Which types of cubic operator raise the lower bound

Example 1: CuH₂⁻ (singlet), in 6-31G

CuH₂⁻, bent to 120°. Its nuclei are fixed at these points, in Å:
Cu 0 0 0.049
H2 0 1.308 −0.706
H3 0 −1.308 −0.706
We keep 14 electrons in 22 localized RHF/6-31G orbitals, and freeze 18 core electrons. Filled in Hartree–Fock: 1 = dxy(Cu), 2 = dz²(Cu), 3 = dxz(Cu), 4 = dyz(Cu), 5 = dx²−y²(Cu), 6 = σ(Cu–H2), 7 = σ(Cu–H3). Empty: 8 = σ*(H2–Cu–H3). Outer (empty, and beyond the valence shells): 9–20 = s, px, py, pz, px′, py′, pz′, dxy, dyz, dz², dxz, dx²−y² on Cu; 21 = s on H2; 22 = s on H3.

H is the Hamiltonian in these orbitals, defined by its integrals rounded to doubles, and E₀ is its lowest singlet energy, in this finite basis and not the continuum. Energies are in millihartree, measured from the Hartree–Fock energy, rounded to −1639.68223 hartree. Hartree–Fock means the solution that our iterations reach, which need not be the lowest. Bounds are proved, rounding errors included, and other numbers are only computed. The bounds are rounded outwards, and the windows between them come from the printed numbers, as do percentages. A solve can stop short of its optimum, usually by under 0.1 millihartree, so two solves of the same program can differ slightly.

A lower bound L comes from a semidefinite program that writes H − L as a sum of squares, plus terms that vanish at this electron number and spin. The P, Q and G conditions supply the squares O†O in which O is a sum of terms a_p a_q (P), of terms a†_p a†_q (Q), or of terms a†_p a_q and a constant (G). The T2′ condition supplies (C + u)†(C + u) + (C + v)(C + v)†, whose three-body parts cancel. Here C is a sum of cubic terms a†_p a_q a_r, and u and v are sums of single annihilators. We use the doublet part of T2′, in which C has spin ½ and is a sum of terms E_pq a_r, where E_pq = a†_p↑ a_q↑ + a†_p↓ a_q↓. The dual program minimizes the energy over one- and two-electron density matrices that give the vanishing terms a zero mean and no allowed square a negative one. No real state need have these relaxed density matrices. A square's mean is a quadratic form in its coefficients, so each condition says that this form's matrix has no negative eigenvalue. To write it, we normal-order the terms with respect to Hartree–Fock, and count distinct products of spin-orbital operators as orthonormal.

An upper bound comes from a trial state, for which we try two or more choices of orbitals and starting point, suggested by a rough solve with T2′, and keep the most promising. Apart from the bound, we compute the state's second-order perturbation correction, from a random sample of its terms if there are too many to sum.

A selected-CI trial state of about 2 million determinants in natural orbitals gives E₀ ≤ −267.6, and second-order perturbation theory would lower its energy by 0.56. P, Q and G give E₀ ≥ −325.1, so the window between the bounds is 57.5 wide.

The whole T2′ matrix has rows for 22³ = 10648 index triples pqr. It gives E₀ ≥ −272.0, a window of 4.4. We now build it up by type, with u and v ranging over all orbitals. We sort the orbitals into classes: d = 1–5 (valence d); f = 6, 7 (other filled); e = 8–22 (empty). A pattern such as e†de stands for the terms a†_p a_q a_r with p in e, one of q and r in d and the other in e. Each round tries adding each of several patterns, and keeps the one that gains most. We stop after 11 rounds, or sooner if we have 94% of the whole matrix's gain or fewer than three candidates.

Before trying a change, we find the lowest and the fifth-lowest eigenvalue of the enlarged T2′ matrix at the present relaxed density matrices, in thousandths. A negative eigenvalue is a violation, and any above −0.05 is shown as 0.

We consider the patterns with a class for every index. A round's candidates are those that hold under 45% of all triples and would add something, counting as one any that would add the same triples. If that makes 20 or more, we cut them down to those that would add at least 10% to our triples, or at least 2% of all triples. If there are more than twelve candidates, we make a quick estimate of the lowest eigenvalue with each, and try the seven with the lowest estimates, and four others at random.

Round 1. We try 11 of the 18 candidates.
pattern | new triples | lowest eigenvalue | fifth
d†dd | 125 | 0 | 0
d†df | 100 | 0 | 0
f†dd | 50 | 0 | 0
f†ff | 8 | 0 | 0
f†fe | 120 | 0 | 0
f†ee | 450 | −1.7 | 0
e†dd | 375 | −1.3 | −1.0
e†df | 300 | 0 | 0
e†de | 2250 | −5.4 | −3.4
e†fe | 900 | −1.5 | −0.2
e†ee | 3375 | −3.2 | −1.9
Gains (here and below, from the unrounded bounds), largest first: e†dd 2.7, e†de 2.5, e†ee 0.62, e†fe 0.08, d†dd 0.00, d†df 0.00, f†dd 0.00, f†ff 0.00, f†fe 0.00, f†ee 0.00, e†df 0.00.
We add e†dd, which makes 375 triples and gives E₀ ≥ −322.5, a window of 54.9.

Round 2, with e†dd. We try 11 of the 17 candidates.
pattern | new triples | lowest eigenvalue | fifth
d†df | 100 | −0.9 | −0.3
d†de | 750 | −0.9 | −0.5
f†df | 40 | −0.4 | −0.2
f†de | 300 | −0.3 | −0.2
f†fe | 120 | −4.0 | −1.1
f†ee | 450 | −1.8 | 0
e†df | 300 | −2.4 | −1.1
e†de | 2250 | −5.6 | −3.2
e†ff | 60 | −3.6 | −1.0
e†fe | 900 | −2.7 | −1.6
e†ee | 3375 | −6.2 | −3.6
Gains, largest first: e†ee 7.5, e†de 6.1, f†fe 4.2, e†df 2.9, e†ff 2.5, d†de 2.4, e†fe 2.4, d†df 0.90, f†df 0.59, f†de 0.56, f†ee 0.11.
We add e†ee, which makes 3750 triples and gives E₀ ≥ −315.0, a window of 47.4.

Round 3, with e†dd and e†ee. We try 11 of the 16 candidates.
pattern | new triples | lowest eigenvalue | fifth
d†dd | 125 | −2.2 | −0.5
d†de | 750 | −4.2 | −1.5
d†fe | 300 | −5.0 | −0.7
f†df | 40 | −0.5 | −0.3
f†de | 300 | −2.0 | −0.3
f†fe | 120 | −4.8 | −1.5
f†ee | 450 | −10.1 | −0.1
e†df | 300 | −5.2 | −1.2
e†de | 2250 | −4.6 | −2.3
e†ff | 60 | −6.4 | −0.4
e†fe | 900 | −5.8 | −2.1
Gains, largest first: e†de 7.1, e†df 4.7, d†de 4.5, d†dd 3.7, e†fe 3.3, f†fe 2.5, e†ff 2.1, d†fe 1.9, f†ee 1.5, f†de 1.3, f†df 0.92.
We add e†de, which makes 6000 triples and gives E₀ ≥ −307.9, a window of 40.3.

Round 4, with e†dd, e†ee and e†de. We try 11 of the 15 candidates.
pattern | new triples | lowest eigenvalue | fifth
d†dd | 125 | −1.6 | −0.4
d†df | 100 | −6.3 | −1.2
d†de | 750 | −2.9 | −1.7
f†dd | 50 | −1.6 | −0.4
f†de | 300 | −2.6 | −0.7
f†ff | 8 | −7.2 | −0.2
f†fe | 120 | −6.2 | −1.8
f†ee | 450 | −11.3 | −0.5
e†df | 300 | −4.6 | −1.3
e†ff | 60 | −6.4 | −0.7
e†fe | 900 | −8.9 | −2.7
Gains, largest first: e†fe 7.0, e†df 5.8, d†de 4.8, f†fe 4.0, d†df 3.4, f†ee 3.0, e†ff 3.0, d†dd 2.5, f†de 2.1, f†ff 2.1, f†dd 0.49.
We add e†fe, which makes 6900 triples and gives E₀ ≥ −300.9, a window of 33.3.

Round 5, with e†dd, e†ee, e†de and e†fe. We try 11 of the 14 candidates.
pattern | new triples | lowest eigenvalue | fifth
d†dd | 125 | −1.8 | −0.5
d†df | 100 | −2.1 | −1.1
d†de | 750 | −3.7 | −1.8
d†ee | 1125 | −3.0 | −0.5
f†dd | 50 | −2.3 | −0.1
f†df | 40 | −1.9 | −0.8
f†ff | 8 | −5.5 | −0.3
f†fe | 120 | −3.7 | −1.3
f†ee | 450 | −6.6 | −0.9
e†df | 300 | −4.6 | −1.0
e†ff | 60 | −5.6 | −0.5
Gains, largest first: e†df 6.2, d†de 5.4, f†fe 3.5, f†ee 3.5, d†dd 3.1, e†ff 2.8, d†df 2.7, f†df 2.4, d†ee 2.3, f†dd 1.1, f†ff 0.74.
We add e†df, which makes 7200 triples and gives E₀ ≥ −294.8, a window of 27.2.

Round 6, with e†dd, e†ee, e†de, e†fe and e†df. We try 11 of the 13 candidates.
pattern | new triples | lowest eigenvalue | fifth
d†dd | 125 | −2.3 | −0.5
d†df | 100 | −2.0 | −1.2
d†de | 750 | −4.1 | −1.6
d†fe | 300 | −2.7 | −0.5
f†dd | 50 | −2.1 | −0.1
f†df | 40 | −2.6 | −0.9
f†de | 300 | −1.9 | −0.5
f†ff | 8 | −5.4 | −0.5
f†fe | 120 | −3.9 | −1.8
f†ee | 450 | −6.3 | −0.6
e†ff | 60 | −6.3 | −1.1
Gains, largest first: d†de 5.3, e†ff 4.4, d†dd 4.2, f†df 3.5, f†fe 3.5, f†ee 3.1, d†df 2.7, d†fe 2.2, f†de 1.7, f†ff 1.1, f†dd 1.0.
We add d†de, which makes 7950 triples and gives E₀ ≥ −289.5, a window of 21.9.

Round 7, with e†dd, e†ee, e†de, e†fe, e†df and d†de.
pattern | new triples | lowest eigenvalue | fifth
d†dd | 125 | −1.9 | −0.5
d†df | 100 | −1.0 | −0.4
d†ff | 20 | −0.6 | −0.1
d†fe | 300 | −2.0 | −0.7
d†ee | 1125 | −1.7 | −0.3
f†dd | 50 | −1.4 | −0.1
f†df | 40 | −2.4 | −0.6
f†de | 300 | −1.3 | −0.3
f†ff | 8 | −4.8 | −0.2
f†fe | 120 | −3.8 | −2.0
f†ee | 450 | −5.2 | −0.6
e†ff | 60 | −6.0 | −0.9
Gains, largest first: d†dd 4.5, e†ff 4.4, f†df 3.7, f†ee 3.1, f†fe 2.5, d†fe 1.9, d†ee 1.9, d†df 1.8, f†de 1.5, f†ff 1.1, f†dd 1.0, d†ff 0.36.
We add d†dd, which makes 8075 triples and gives E₀ ≥ −285.0, a window of 17.4.

Round 8, with e†dd, e†ee, e†de, e†fe, e†df, d†de and d†dd.
pattern | new triples | lowest eigenvalue | fifth
d†df | 100 | −1.4 | −0.3
d†ff | 20 | −0.5 | 0
d†fe | 300 | −1.5 | −0.5
d†ee | 1125 | −1.3 | −0.2
f†dd | 50 | −1.6 | −0.1
f†df | 40 | −2.6 | −0.4
f†de | 300 | −1.3 | −0.2
f†ff | 8 | −3.0 | −0.2
f†fe | 120 | −4.2 | −1.4
f†ee | 450 | −4.8 | −0.4
e†ff | 60 | −5.7 | −0.7
Gains, largest first: e†ff 4.4, f†ee 2.9, f†fe 2.5, d†ee 1.8, d†fe 1.4, d†df 1.3, f†dd 0.96, f†de 0.92, f†ff 0.85, f†df 0.49, d†ff 0.38.
We add e†ff, which makes 8135 triples and gives E₀ ≥ −280.6, a window of 13.0.

Round 9, with e†dd, e†ee, e†de, e†fe, e†df, d†de, d†dd and e†ff.
pattern | new triples | lowest eigenvalue | fifth
d†df | 100 | −1.0 | −0.3
d†ff | 20 | −0.4 | −0.1
d†fe | 300 | −1.5 | −0.2
d†ee | 1125 | −1.1 | −0.2
f†dd | 50 | −1.2 | −0.1
f†df | 40 | −1.3 | −0.3
f†de | 300 | −1.3 | −0.2
f†ff | 8 | −2.6 | −0.1
f†fe | 120 | −3.3 | −1.1
f†ee | 450 | −3.3 | −0.2
Gains, largest first: f†ee 1.9, d†ee 1.6, f†fe 1.3, d†df 1.2, d†fe 0.92, f†dd 0.84, f†ff 0.78, f†de 0.77, d†ff 0.38, f†df 0.34.
We add f†ee, which makes 8585 triples and gives E₀ ≥ −278.7, a window of 11.1.

Round 10, with e†dd, e†ee, e†de, e†fe, e†df, d†de, d†dd, e†ff and f†ee.
pattern | new triples | lowest eigenvalue | fifth
d†df | 100 | −1.1 | −0.3
d†ff | 20 | −0.5 | −0.2
d†fe | 300 | −1.0 | −0.1
d†ee | 1125 | −3.6 | −0.4
f†dd | 50 | −0.4 | −0.1
f†df | 40 | −1.5 | −0.2
f†de | 300 | −1.0 | −0.1
f†ff | 8 | −1.7 | −0.1
f†fe | 120 | −2.7 | −0.7
Gains, largest first: d†ee 2.2, f†fe 1.4, d†df 1.0, f†ff 0.95, d†fe 0.69, f†de 0.53, f†dd 0.37, f†df 0.36, d†ff 0.32.
We add d†ee, which makes 9710 triples and gives E₀ ≥ −276.5, a window of 8.9.

Round 11, with e†dd, e†ee, e†de, e†fe, e†df, d†de, d†dd, e†ff, f†ee and d†ee.
pattern | new triples | lowest eigenvalue | fifth
d†df | 100 | −1.0 | −0.3
d†ff | 20 | −0.4 | −0.2
d†fe | 300 | −1.3 | −0.3
f†dd | 50 | −0.3 | −0.1
f†df | 40 | −1.7 | −0.3
f†de | 300 | −0.9 | −0.2
f†ff | 8 | −1.5 | −0.2
f†fe | 120 | −2.7 | −0.6
Gains, largest first: f†fe 1.5, d†df 0.98, f†ff 0.91, d†fe 0.80, f†df 0.58, f†de 0.51, f†dd 0.36, d†ff 0.20.
We add f†fe, which makes 9830 triples and gives E₀ ≥ −275.0, a window of 7.4.

So 92% of the triples gain 50.1 of the possible 53.1, or 94%.

Example 2: phosphorane, in 6-31G

The definitions and methods carry over from above, with every symbol now referring to this example.

Phosphorane (H₅P, SMILES [PH5]). Its nuclei are fixed at these points, in Å:
P 0 0 0
H2 0 1.487 0
H3 0 0 −1.383
H4 0 −1.487 0
H5 −1.198 0 0.692
H6 1.198 0 0.692
We keep 10 electrons in 18 localized RHF/6-31G orbitals, and freeze 10 core electrons. Filled in Hartree–Fock: 1 = σ(P–H2), 2 = σ(P–H3), 3 = σ(P–H4), 4 = σ(P–H5), 5 = σ(P–H6). Empty: 6 = σ*(H2–P–H4), 7 = σ*(P–H3), 8 = σ*(P–H5), 9 = σ*(P–H6). Outer (empty, and beyond the valence shells): 10–13 = s, px, py, pz on P; 14 = s on H2; 15 = s on H3; 16 = s on H4; 17 = s on H5; 18 = s on H6.

Energies are in millihartree, measured from the Hartree–Fock energy, rounded to −343.38815 hartree.

A selected-CI trial state of about 1 million determinants in natural orbitals gives E₀ ≤ −112.9, and second-order perturbation theory would lower its energy by 0.02. P, Q and G give E₀ ≥ −146.6, so the window between the bounds is 33.7 wide.

The whole T2′ matrix has rows for 18³ = 5832 index triples pqr. It gives E₀ ≥ −113.7, a window of 0.8. We now build it up by type, with u and v ranging over all orbitals. We sort the orbitals into classes: f = 1–5 (filled); e = 6–9 (empty valence); o = 10–18 (outer). A pattern such as o†fo stands for the terms a†_p a_q a_r with p in o, one of q and r in f and the other in o, and ∗ is any orbital. Each round tries adding each of several patterns, and keeps the one that gains most per new triple.

We consider the patterns with at most one ∗. If there are more than twelve candidates, we make a quick estimate of the lowest eigenvalue with each, and try the seven with the lowest ratio of that to (new triples)^0.6, and four others at random.

Round 1. We try 11 of the 33 candidates.
pattern | new triples | lowest eigenvalue | fifth
f†fe | 200 | −5.2 | −3.8
f†ee | 80 | −6.2 | 0
f†eo | 360 | 0 | 0
f†e∗ | 640 | −12.5 | −5.4
f†oo | 405 | 0 | 0
e†ff | 100 | −10.3 | 0
e†fe | 160 | −5.5 | −3.5
e†f∗ | 620 | −10.7 | −6.6
e†eo | 288 | 0 | 0
o†e∗ | 1152 | 0 | 0
∗†ff | 450 | −13.9 | −1.4
Gains (here and below, from the unrounded bounds), largest first: ∗†ff 11.7, f†e∗ 9.8, e†f∗ 8.1, e†ff 4.5, f†fe 1.6, f†ee 1.6, e†fe 1.3, f†eo 0.00, f†oo 0.00, e†eo 0.00, o†e∗ 0.00.
We add e†ff, which makes 100 triples and gives E₀ ≥ −142.1, a window of 29.2.

Round 2, with e†ff. We try 11 of the 32 candidates.
pattern | new triples | lowest eigenvalue | fifth
f†ff | 125 | −4.1 | −0.3
f†fe | 200 | −7.6 | −5.0
f†e∗ | 640 | −9.5 | −7.5
e†fe | 160 | −4.7 | −2.4
e†f∗ | 520 | −6.1 | −3.6
e†ee | 64 | −5.9 | −2.3
e†e∗ | 512 | −7.9 | −5.5
o†f∗ | 1395 | −4.7 | −1.8
o†oo | 729 | −0.8 | −0.3
∗†ff | 350 | −7.7 | −1.8
∗†ee | 288 | −6.7 | −3.2
Gains, largest first: f†e∗ 10.1, ∗†ff 7.2, f†fe 6.2, o†f∗ 5.6, e†f∗ 3.6, e†e∗ 2.8, ∗†ee 2.1, f†ff 1.7, e†fe 1.4, e†ee 1.3, o†oo 0.64.
We add f†fe, which makes 300 triples and gives E₀ ≥ −135.9, a window of 23.0.

Round 3, with e†ff and f†fe. We try 11 of the 31 candidates.
pattern | new triples | lowest eigenvalue | fifth
f†ff | 125 | −1.8 | −1.1
f†fo | 450 | −1.5 | −1.5
f†e∗ | 440 | −5.3 | −0.2
e†fe | 160 | −2.0 | −0.7
e†fo | 360 | −0.4 | −0.1
e†ee | 64 | −1.7 | −1.0
o†ff | 225 | −2.8 | −1.6
o†eo | 648 | −2.1 | −1.6
∗†ff | 350 | −4.7 | −2.2
∗†fe | 520 | −2.5 | −1.0
∗†ee | 288 | −2.8 | −1.6
Gains, largest first: ∗†ff 6.7, o†ff 4.5, f†e∗ 3.9, o†eo 3.1, f†fo 2.1, ∗†ee 2.1, ∗†fe 1.6, f†ff 1.3, e†fe 1.2, e†ee 0.75, e†fo 0.33.
We add o†ff, which makes 525 triples and gives E₀ ≥ −131.4, a window of 18.5.

Round 4, with e†ff, f†fe and o†ff. We try 11 of the 29 candidates.
pattern | new triples | lowest eigenvalue | fifth
f†ff | 125 | −2.5 | −1.4
f†eo | 360 | −0.2 | −0.1
f†e∗ | 440 | −3.9 | −0.2
e†fe | 160 | −2.6 | −0.7
e†f∗ | 520 | −2.9 | −1.8
e†ee | 64 | −1.5 | −0.6
e†e∗ | 512 | −3.8 | −2.0
o†f∗ | 1170 | −1.5 | −1.2
∗†fe | 520 | −3.2 | −1.1
∗†fo | 1620 | −1.4 | −1.2
∗†ee | 288 | −2.6 | −1.6
Gains, largest first: e†e∗ 3.3, e†f∗ 3.2, ∗†fo 3.0, f†e∗ 2.8, ∗†fe 2.7, f†ff 2.2, o†f∗ 2.1, e†fe 1.9, ∗†ee 1.5, e†ee 0.58, f†eo 0.17.
We add f†ff, which makes 650 triples and gives E₀ ≥ −129.2, a window of 16.3.

Round 5, with e†ff, f†fe, o†ff and f†ff. We try 11 of the 26 candidates.
pattern | new triples | lowest eigenvalue | fifth
f†ee | 80 | −1.2 | −0.4
f†e∗ | 440 | −4.3 | −0.6
e†fe | 160 | −2.7 | −1.1
e†f∗ | 520 | −2.9 | −2.4
e†eo | 288 | −0.6 | −0.4
e†e∗ | 512 | −3.6 | −2.5
o†f∗ | 1170 | −2.3 | −1.7
o†ee | 144 | −1.0 | −0.7
o†o∗ | 2187 | −2.2 | −1.8
∗†fe | 520 | −3.4 | −1.8
∗†ee | 288 | −2.1 | −1.8
Gains, largest first: e†f∗ 5.1, ∗†fe 4.3, f†e∗ 4.1, e†e∗ 3.9, o†o∗ 3.7, o†f∗ 3.3, e†fe 2.7, ∗†ee 1.8, e†eo 0.72, o†ee 0.59, f†ee 0.56.
We add e†fe, which makes 810 triples and gives E₀ ≥ −126.5, a window of 13.6.

Round 6, with e†ff, f†fe, o†ff, f†ff and e†fe. We try 11 of the 22 candidates.
pattern | new triples | lowest eigenvalue | fifth
f†eo | 360 | −2.1 | −0.2
f†e∗ | 440 | −4.1 | −0.6
f†o∗ | 1215 | −3.1 | −0.9
e†fo | 360 | −1.9 | −0.6
e†e∗ | 352 | −1.2 | −0.7
e†o∗ | 972 | −2.0 | −0.8
o†fo | 810 | −2.7 | −1.8
o†ee | 144 | −0.9 | −0.7
o†e∗ | 1152 | −2.3 | −1.9
o†oo | 729 | −0.5 | −0.3
∗†ee | 288 | −1.9 | −1.2
Gains, largest first: f†o∗ 4.6, o†e∗ 4.5, f†e∗ 4.4, e†o∗ 3.3, o†fo 3.1, e†fo 2.4, ∗†ee 1.8, f†eo 1.5, e†e∗ 1.2, o†ee 0.61, o†oo 0.53.
We add f†e∗, which makes 1250 triples and gives E₀ ≥ −122.2, a window of 9.3.

Round 7, with e†ff, f†fe, o†ff, f†ff, e†fe and f†e∗. We try 11 of the 20 candidates.
pattern | new triples | lowest eigenvalue | fifth
f†oo | 405 | −2.5 | −0.2
f†o∗ | 855 | −2.6 | −0.4
e†fo | 360 | −1.1 | −0.5
e†oo | 324 | −0.3 | −0.1
o†fe | 360 | −0.8 | −0.4
o†fo | 810 | −2.5 | −1.4
o†f∗ | 1170 | −2.6 | −1.5
o†eo | 648 | −1.1 | −0.7
∗†fo | 1620 | −2.8 | −1.6
∗†ee | 208 | −0.9 | −0.4
∗†oo | 1458 | −2.7 | −0.6
Gains, largest first: ∗†fo 6.1, o†f∗ 5.9, ∗†oo 4.8, f†o∗ 4.6, o†fo 4.6, f†oo 4.0, e†fo 1.6, o†fe 1.3, o†eo 1.1, ∗†ee 0.64, e†oo 0.48.
We add f†oo, which makes 1655 triples and gives E₀ ≥ −118.1, a window of 5.2.

Round 8, with e†ff, f†fe, o†ff, f†ff, e†fe, f†e∗ and f†oo. We try 11 of the 19 candidates.
pattern | new triples | lowest eigenvalue | fifth
e†fo | 360 | −0.7 | −0.5
e†ee | 64 | −0.5 | −0.1
e†e∗ | 352 | −0.6 | −0.3
e†oo | 324 | −0.3 | −0.1
e†o∗ | 972 | −0.9 | −0.7
o†fe | 360 | −0.7 | −0.3
o†fo | 810 | −1.0 | −0.7
o†f∗ | 1170 | −1.2 | −0.8
o†e∗ | 1152 | −0.9 | −0.7
∗†fo | 1620 | −1.3 | −1.1
∗†ee | 208 | −0.7 | −0.4
Gains, largest first: ∗†fo 2.8, o†f∗ 2.7, o†e∗ 2.2, o†fo 1.7, e†o∗ 1.6, o†fe 1.2, e†fo 0.86, e†e∗ 0.65, ∗†ee 0.57, e†oo 0.42, e†ee 0.31.
We add e†ee, which makes 1719 triples and gives E₀ ≥ −117.8, a window of 4.9.

Round 9, with e†ff, f†fe, o†ff, f†ff, e†fe, f†e∗, f†oo and e†ee. We try 11 of the 16 candidates.
pattern | new triples | lowest eigenvalue | fifth
f†fo | 450 | −0.3 | −0.2
e†fo | 360 | −0.7 | −0.5
e†oo | 324 | −0.4 | −0.1
o†fe | 360 | −0.7 | −0.3
o†fo | 810 | −0.9 | −0.7
o†f∗ | 1170 | −1.1 | −0.9
o†ee | 144 | −0.4 | −0.3
o†eo | 648 | −0.7 | −0.4
o†e∗ | 1152 | −0.9 | −0.8
∗†fo | 1620 | −1.1 | −1.1
∗†eo | 936 | −0.9 | −0.6
Gains, largest first: o†f∗ 2.7, ∗†fo 2.7, o†e∗ 2.3, o†fo 1.7, ∗†eo 1.3, o†fe 1.2, e†fo 0.84, o†eo 0.82, f†fo 0.56, e†oo 0.43, o†ee 0.25.
We add o†fe, which makes 2079 triples and gives E₀ ≥ −116.7, a window of 3.8.

Round 10, with e†ff, f†fe, o†ff, f†ff, e†fe, f†e∗, f†oo, e†ee and o†fe. We try 11 of the 14 candidates.
pattern | new triples | lowest eigenvalue | fifth
e†fo | 360 | −0.8 | −0.5
e†oo | 324 | −0.1 | 0
e†o∗ | 972 | −0.8 | −0.5
o†fo | 810 | −1.1 | −0.9
o†ee | 144 | −0.4 | −0.3
o†eo | 648 | −0.8 | −0.5
o†e∗ | 792 | −0.9 | −0.7
o†o∗ | 2187 | −1.2 | −1.1
∗†fo | 1620 | −1.3 | −1.1
∗†eo | 936 | −1.0 | −0.6
∗†oo | 1053 | −0.2 | −0.2
Gains, largest first: ∗†fo 2.4, o†o∗ 2.0, o†fo 1.6, ∗†eo 1.2, o†e∗ 1.1, e†o∗ 1.0, o†eo 0.81, e†fo 0.73, ∗†oo 0.37, o†ee 0.27, e†oo 0.11.
We add e†fo, which makes 2439 triples and gives E₀ ≥ −115.9, a window of 3.0.

Round 11, with e†ff, f†fe, o†ff, f†ff, e†fe, f†e∗, f†oo, e†ee, o†fe and e†fo. We try 11 of the 13 candidates.
pattern | new triples | lowest eigenvalue | fifth
f†fo | 450 | −0.2 | −0.1
e†eo | 288 | −0.1 | −0.1
e†oo | 324 | −0.1 | 0
o†fo | 810 | −1.1 | −0.8
o†ee | 144 | −0.2 | −0.1
o†eo | 648 | −0.7 | −0.3
o†e∗ | 792 | −0.8 | −0.5
o†oo | 729 | −0.3 | −0.1
o†o∗ | 2187 | −1.1 | −0.9
∗†fo | 1260 | −1.1 | −0.8
∗†eo | 936 | −0.9 | −0.4
Gains, largest first: o†o∗ 1.8, ∗†fo 1.6, o†fo 1.5, ∗†eo 0.93, o†e∗ 0.81, o†eo 0.63, f†fo 0.45, o†oo 0.24, e†eo 0.22, o†ee 0.11, e†oo 0.09.
We add o†fo, which makes 3249 triples and gives E₀ ≥ −114.5, a window of 1.6.

So 56% of the triples gain 32.1 of the possible 32.9, or 98%.